The scattering length of the potential e^(−r) − e^(−2r)/2 in the s wave, bounded by its Born series

In the continuum in three dimensions, H = −∇² + g v(r) (ħ = 1, mass ½), with v(r) = e^(−r) − e^(−2r)/2. At zero energy and ℓ = 0 the radial function R approaches 1 − a/r. How tightly do N Born terms confine a at g = −1.29 and g = 20, and what changes with v multiplied by e^(−r)?

Bounds are rounded outwards (lower ones down, upper ones up), as is the limit on the eigenvalues x, but coefficients in formulas go to the nearest. Percentages, except shares of μ, come from the printed numbers.

Expand r R = Σ(−g)ⁿfₙ from the free solution f₀ = r. Later orders are bounded and solve −fₙ₊₁″ = v fₙ with fₙ₊₁(0) = 0. Then a = m₀g − m₁g² + m₂g³ − …, with mₙ = fₙ₊₁(∞).

v f₀ = r e^(−r) − r e^(−2r)/2
f₁ = 15/8 − (2 + r)e^(−r) + (1/8 + r/8)e^(−2r)
m₀ = 15/8 = 1.875
v f₁ = 15e^(−r)/8 − (47/16 + r)e^(−2r) + (9/8 + 5r/8)e^(−3r) − (1/16 + r/16)e^(−4r)
f₂ = 14599/13824 − 15e^(−r)/8 + (63/64 + r/4)e^(−2r) − (37/216 + 5r/72)e^(−3r) + (3/512 + r/256)e^(−4r)
m₁ = 14599/13824 ≈ 1.056062
v f₂ = 14599e^(−r)/13824 − 66439e^(−2r)/27648 + (123/64 + r/4)e^(−3r) − (2293/3456 + 7r/36)e^(−4r) + (1265/13824 + 89r/2304)e^(−5r) − (3/1024 + r/512)e^(−6r)
f₃ = 741887/1152000 − 14599e^(−r)/13824 + 66439e^(−2r)/110592 − (401/1728 + r/36)e^(−3r) + (2629/55296 + 7r/576)e^(−4r) − (7393/1728000 + 89r/57600)e^(−5r) + (11/110592 + r/18432)e^(−6r)
m₂ = 741887/1152000 ≈ 0.6439991
m₃ ≈ 0.3969187, m₄ ≈ 0.2450582, m₅ ≈ 0.1513446, m₆ ≈ 0.09347324

These are moments of a positive measure μ on the eigenvalues x of the Birman–Schwinger kernel K = √v (−∇²)⁻¹ √v, and a = ∫ g dμ/(1 + gx). Here Tr K = 7/8 = 0.875 and Tr K² = 457/1152 ≈ 0.39670, which exceeds each x², so 0 < x < 1/1.58. For g > −1.58, Jensen's inequality for dμ shows that (15g/8)/(1 + 14599g/25920) is below a for repulsion and above it for attraction. For x dμ it gives a ≤ 15g/8 − (14599g²/13824)/(1 + 0.609812g). For (1 − 1.58x)dμ, whose mean is (m₁ − 1.58m₂)/(m₀ − 1.58m₁) ≈ 0.186721, it gives a ≥ 0.292805g/(1 + 0.186721g) + 1.58219g/(1 + 50g/79). With m₀m₂ − m₁² ≈ 0.092232, m₀m₃ − m₁m₂ ≈ 0.064120 and m₁m₃ − m₂² ≈ 0.0044359, the two-point Gauss rule sharpens the first formula to (15g/8 + 0.247444g²)/(1 + 0.695203g + 0.0480951g²). Decimals are shown rounded, while these formulas, the Born sums and the bounds use unrounded ones. The tables use such rules for N moments, fixing nodes at the ends of the range as needed (Radau, Lobatto), and gaps are relative to a as found by direct integration.

At g = −1.29 the sector has no bound state, since 1.29 < 1.58:
N | Born sum | lower | upper | gap
1 | −2.419 | −13.2 | −2.4 | 99%
2 | −4.176 | −12.0 | −8.8 | 29%
3 | −5.559 | −11.62 | −10.65 | 8.8%
4 | −6.658 | −11.34 | −10.953 | 3.5%
5 | −7.533 | −11.004 | −10.96390 | 0.37%
6 | −8.231 | −10.9663 | −10.9643559 | 0.018%
7 | −8.786 | −10.964398 | −10.96436375 | 0.00031%
Direct integration (uncertified) gives −10.96436393, so the four-term sum misses by 39% and the Gauss rule by 0.10%.

At g = 20 the series diverges, its radius being below m₀/m₁ ≈ 1.775:
N | Born sum | lower | upper | gap
1 | 37.50 | 2.74 | 37.5 | 838%
2 | −384.9 | 3.05 | 6.58 | 85%
3 | 4767 | 3.55 | 5.49 | 47%
4 | −58740 | 3.99 | 5.11 | 27%
5 | 725400 | 4.01 | 4.215 | 4.9%
6 | −8961000 | 4.1373 | 4.206 | 1.7%
7 | 1.107×10⁸ | 4.1382 | 4.1481 | 0.24%
Direct integration (uncertified) gives 4.1459, so the upper bound has 86% of the slack at N = 4.

With v multiplied by e^(−r):
v f₀ = r e^(−2r) − r e^(−3r)/2
f₁ = 23/108 − (1/4 + r/4)e^(−2r) + (1/27 + r/18)e^(−3r)
m₀ = 23/108 ≈ 0.2129630
v f₁ = 23e^(−2r)/108 − 23e^(−3r)/216 − (1/4 + r/4)e^(−4r) + (35/216 + 13r/72)e^(−5r) − (1/54 + r/36)e^(−6r)
f₂ = 103307/3888000 − 23e^(−2r)/432 + 23e^(−3r)/1944 + (3/128 + r/64)e^(−4r) − (253/27000 + 13r/1800)e^(−5r) + (1/1296 + r/1296)e^(−6r)
m₁ = 103307/3888000 ≈ 0.02657073
m₂ ≈ 0.003586949, m₃ ≈ 0.0004894150
Now Tr K = 7/36 ≈ 0.19444 and Tr K² = 1261/64800 ≈ 0.019460, so 0 < x < 1/7.1. For g > −7.1, 0.0358696g/(1 + 0.0453868g) + 0.177093g/(1 + 10g/71) ≤ a ≤ 23g/108 − 0.0265707g²/(1 + 0.134996g). At g = −1.29 that is −0.328323 ≤ a ≤ −0.328262, around the integrated −0.32828408, a gap of 0.019% instead of 8.8%. The Gauss rule (23g/108 + 0.00624516g²)/(1 + 0.154092g + 0.00238252g²) gives a ≤ −0.32828394. Numerically, the largest x is 1/7.314 instead of 1/1.619, and its share of μ 90% again.